Weighted clusters for the spin-1/2 ring-exchange model on the line graph of the CdSO₄ net, J = (1, 1, 1), K = 0.3

Spins 1/2 sit on the infinite line graph of the CdSO₄ net (a site on each of its bonds, with two sites joined if those bonds meet). Its 3D cell has four sites (A1, A2, B1, B2), and B1(−1,0,0) is B1 shifted by (−1,0,0) cells. Each cell's twelve bonds form three symmetry classes:
class 1, J₁ = 1: A1–B1, A1–B1(−1,0,0), A1–B2(0,0,−1), A1–B2(−1,0,−1), A2–B1, A2–B1(0,1,0), A2–B2, A2–B2(0,1,0) (making a connected net)
class 2, J₂ = 1: A1–A1(1,0,0), A2–A2(0,1,0) (making chains)
class 3, J₃ = 1: B1–B2, B1–B2(0,0,−1) (making chains)
H = Σ J Sᵢ·Sⱼ + K Σ R counts each bond once, with K = 0.3 and ħ = 1. Each cell has a term R on the rings A1–B1–A1(1,0,0)–B2(0,0,−1) and A2–B1(0,1,0)–A2(0,1,0)–B2(0,1,0). It is the cyclic permutation of the four spins plus its inverse. Bound the ground-state energy per site, e.

Bounds are rounded outwards (lower ones down, upper ones up), and a tiny safety margin can shift even round values. Gaps and percentages come from the printed numbers.

Let c₁, c₂, c₃ be the means of ⟨S·S⟩ over each class and r that of ⟨R⟩ over the rings. Then e = 2c₁ + 0.5 c₂ + 0.5 c₃ + 0.15 r. One bond has S·S = −3/4, 1/4 at total spin 0, 1, with levels −0.75, 0.25. R lies between −2 and 2. Term by term, e ≥ −3 × 0.75 − (1/2) × 0.6 = −2.5500.

Any state bounds e from above. These repeat a unit along the given cell vectors, perhaps with commuting or disjoint gates on top, so that interval arithmetic can evaluate them on the infinite lattice.
optimized unit | repeated by | e ≤
eight unentangled spins | (1,1,0) (1,0,−1) (1,−1,0) | −0.325 + 10⁻⁶
one 16-site cluster | (2,0,0) (1,0,−1) (1,−2,0) | −0.5194
one 16-site cluster joined by four 4-site gates | (2,0,0) (1,1,1) (0,2,0) | −0.5819

For Anderson's cluster bound, spread one cell's total couplings, 8 for c₁, 2 for c₂, 2 for c₃ and 0.6 for r, over the matching terms in a cluster, to make an operator W. Averaged over its symmetry copies, ⟨W⟩ = 4e in the ground state, so e ≥ λ/4 for its lowest eigenvalue λ. The weights can be tuned, and other terms added with weights that cancel over equivalent places, since neither changes that average. These are six of 50 clusters tried with tuned weights, each the best trade-off of bound and simplicity in its size range, except V, picked as a weaker contrast:
I, a tetrahedron with two of its twelve neighbours: A2, B1, B2, A2(0,−1,0), B1(0,0,1), B2(0,0,−1)
II, a tetrahedron with four of its twelve neighbours: A2, B1, B2, A2(0,−1,0), A2(0,1,0), A2(0,−2,0), B1(0,0,1), B2(0,0,−1)
III, a class-1 bond with its eight neighbours and one further site: A1, B1, A1(1,0,0), B2(0,0,−1), B1(−1,0,0), B2(−1,0,−1), A1(−1,0,0), B2, A2, A2(0,−1,0), A1(0,0,1)
IV, a class-1 bond with its eight neighbours and three further sites: A1, B1, A1(1,0,0), B2(0,0,−1), B1(−1,0,0), B2(−1,0,−1), A1(−1,0,0), B2, A2, A2(0,−1,0), A1(0,0,1), A1(1,0,1), B1(0,0,1)
V, B1 with its six neighbours and six further sites: B1, B2, B2(0,0,−1), B1(0,0,1), B1(0,0,−1), A1, A2, A1(1,0,0), A2(0,−1,0), A1(0,0,1), A2(0,0,−1), A1(1,0,1), A2(0,−1,−1)
VI, a triangle with its ten neighbours and three further sites: A2, B1, B2, A2(0,−1,0), A2(0,1,0), A2(0,2,0), B1(0,1,0), B2(0,1,0), B1(0,0,1), B2(0,0,−1), A1, A1(1,0,0), A1(0,0,1), A1(1,0,1), B1(0,2,0), B2(0,2,0)

The table has certified lower bounds on e, with the number of free weights in brackets. The gap is from a row's best bound to the best trial state's energy, relative to 0.6194, that state's depth below the infinite-temperature energy 0.0375.
cluster | sites | bonds by class | equal weights | tuned weights | added pair terms | added four-site terms | gap | seconds
I | 6 | 4+1+3 | −0.8582 | −0.8501 (1) | none free | none free | 43% | 0.1
II | 8 | 4+3+3 | −0.9619 | −0.7967 (2) | none free | none free | 35% | 0.3
III | 11 | 13+3+3 | −0.8864 | −0.7134 (16) | −0.7130 (29) | not run | 21% | 2
IV | 13 | 16+4+4 | −0.8276 | −0.7044 (22) | −0.7020 (47) | not run | 19% | 8
V | 13 | 16+4+4 | −0.8356 | −0.8238 (6) | −0.8238 (11) | −0.8238 (120) | 39% | 2
VI | 16 | 20+5+5 | −0.8515 | −0.7010 (16) | −0.6999 (26) | not run | 19% | 48
On VI, tuned weights close 56% of the gap from −0.8515 and added pair terms 0.41%. The 11 sites of III beat the 13 of V by 0.1108.

Number the sites of II from 1 to 8. Each row's terms share its weight evenly.
for | terms | equal weight | mean in a ground state of that W | tuned weight
c₁ | 1–2, 1–3, 2–4, 3–4 | 8 | −0.293 | 8
c₂ | 1–4 | 2/3 | 0.209 | 1.2
c₂ | 1–5, 4–6 | 4/3 | −0.475 | 0.8
c₃ | 2–3 | 2/3 | 0.209 | 1.2
c₃ | 2–8, 3–7 | 4/3 | −0.475 | 0.8
r | 4–2–1–3 | 0.6 | −0.853 | 0.6
Equal weights let c₃ be −0.475 on 2–8 but 0.209 on the equivalent 2–3. Tuning gives these two terms the weights 0.40 and 1.2, and both means become −0.339 in a mixture of the tuned W's lowest states. For total Sᶻ = 0, 1, 2, 3, 4, W's lowest levels are −3.1881, −3.0810, −3.0330, −2.4062, 4.2000. With these rounded weights, interval Cholesky factorization proves W ≥ −3.1882, so e ≥ −0.7971. The table's −0.7967 comes from a separate certificate, with the weights tuned to seven decimals.

The best lower bound is the table's entry for VI with added pair terms, whose certificate isn't printed. So −0.6999 ≤ e ≤ −0.5819, which is 0.2569 to 0.3749 below the unentangled state's −0.325. Diagonalizing 20 sites with periods (1,2,1) (1,1,−1) (1,−1,0) gives an uncertified −0.6396.
uncertified mean | optimum of cluster VI | best trial state | difference × coefficient in e
c₁ | −0.0414 | −0.0276 | 0.0276
c₂ | −0.4348 | −0.3910 | 0.0219
c₃ | −0.4466 | −0.3954 | 0.0256
r | −1.1749 | −0.8901 | 0.0427
The last column adds up to 0.1178, which differs from cluster VI's gap of 0.1180 owing to rounding.

Retuning cluster IV, without added terms, at other values of K gives these bounds, beside its uncertified means:
K | e ≥ | c₁ | c₂ | c₃ | r
−0.3 | −0.6492 | −0.31 | 0.09 | 0.10 | 0.85
−0.1 | −0.5744 | −0.29 | 0.04 | 0.05 | 0.60
0.1 | −0.5921 | −0.07 | −0.41 | −0.40 | −1.02
0.5 | −0.8250 | −0.05 | −0.43 | −0.42 | −1.23
0.7 | −0.9494 | −0.05 | −0.42 | −0.40 | −1.26
1.1 | −1.2056 | −0.06 | −0.37 | −0.35 | −1.31
Used as a trial state at another K, the original ground state has energy e + (0.5 r)(K − 0.3), which can't be below that row's bound. Since e ≤ −0.5819, K = 1.1 gives r ≥ (−1.2056 + 0.5819)/0.4 ≥ −1.560 and K = −0.1 gives r ≤ (−0.5744 + 0.5819)/(−0.2) ≤ −0.037.